Making a bootstrap see the offset charge of a Cooper-pair box with Josephson energy −4 cos φ

An island has H = 4(n − g)² + V in units of e²/2C, with V = −4 cos φ and offset charge g = 0.5. The phase has period 2π, and n = −i d/dφ counts Cooper pairs, with no cut-off. Bound the ground energy E₀.

Bounds, including those on the charging energy, ε and the shift, are rounded outwards (lower ones down, upper ones up). Gaps and percentages come from the printed numbers.

The charging energy is 4n² − 4n + 1. With u = exp(iφ), n − g has the same commutators as n, so squares alone can't prove more than the ground energy at g = 0. But charges are integers, which makes P = n(n − 1) nonnegative.

Subtracting
  1.1n(n − 1)
leaves the charging energy 2.9n² − 2.9n + 1, which is at least 0.275 for all real n. Its offset can only raise the energy, so E₀ ≥ 0.275 + min ε, where ε is the local energy of any exp F under 2.9n² + V. Take
  F = 0.7 cos φ
  ∂F = −0.7 sin φ
  ε = −0.7105 − 1.97 cos φ + 0.7105 cos 2φ
A sum of squares proves ε ≥ −2.11, so E₀ ≥ −1.835. With more harmonics,
  F = 0.9 cos φ − 0.04 cos 2φ
  ε = −1.18378 − 1.1812 cos φ + 0.7105 cos 2φ − 0.2088 cos 3φ + 0.00928 cos 4φ
Now ε ≥ −1.96, so E₀ ≥ −1.685. On the charge states −1, 0, 1, 2,
  H = [9, −2, 0, 0; −2, 1, −2, 0; 0, −2, 1, −2; 0, 0, −2, 9],
and the vector (0.19, 1, 1, 0.19) gives E₀ ≤ −1.3850.

Level L imposes ⟨O†O⟩ ≥ 0 on products of up to L of V's exponentials, or up to L − 1 and one charge, and ⟨O†PO⟩ ≥ 0 on products of up to L − 1. The duals are checked exactly. The gap is the distance to the best upper bound, relative to the shift E₀(g) − E₀(0) ≈ 0.123.

L | free moments | lower bound without P | with P | gap | seconds
1 | 5 | −1.87 | −1.83 | 3.6 | 0.01
2 | 11 | −1.553 | −1.406 | 0.12 | 0.02
3 | 17 | −1.5196 | −1.39111 | 0.0035 | 0.02
4 | 23 | −1.51462 | −1.390688 | 9.3×10⁻⁵ | 0.03
5 | 29 | −1.514023 | −1.39067675 | 2.0×10⁻⁶ | 0.05

A trial state with |n| ≤ 30 gives E₀ ≤ −1.39067650. At g = 0, the last bound without P and a similar trial state put E₀(0) in [−1.514023, −1.51395688], so the shift lies in [0.1232801, 0.1233465]. At level 2 the heaviest term with P is about 2.1 O†PO, with O ≈ 1 − 0.2u − 0.2u⁻¹, rounded to tenths and without any smaller terms.

kept at level 3 (selected cases) | lower bound | part of the full gain
no P | −1.5196 | 0%
only ⟨P⟩ ≥ 0 | −1.5179 | 1.3%
⟨O†PO⟩ with up to one exponential | −1.4049 | 89.3%
everything | −1.3912 | 100%

The last optimum without P has ⟨n⟩ = g and ⟨n(n − 1)⟩ = −0.016, which no integer charge allows.

As the offset varies:

g | E₀, from level 3 and a trial state
0.1 | [−1.5105, −1.5030]
0.2 | [−1.4798, −1.4736]
0.3 | [−1.4380, −1.4356]
0.4 | [−1.40418, −1.40337]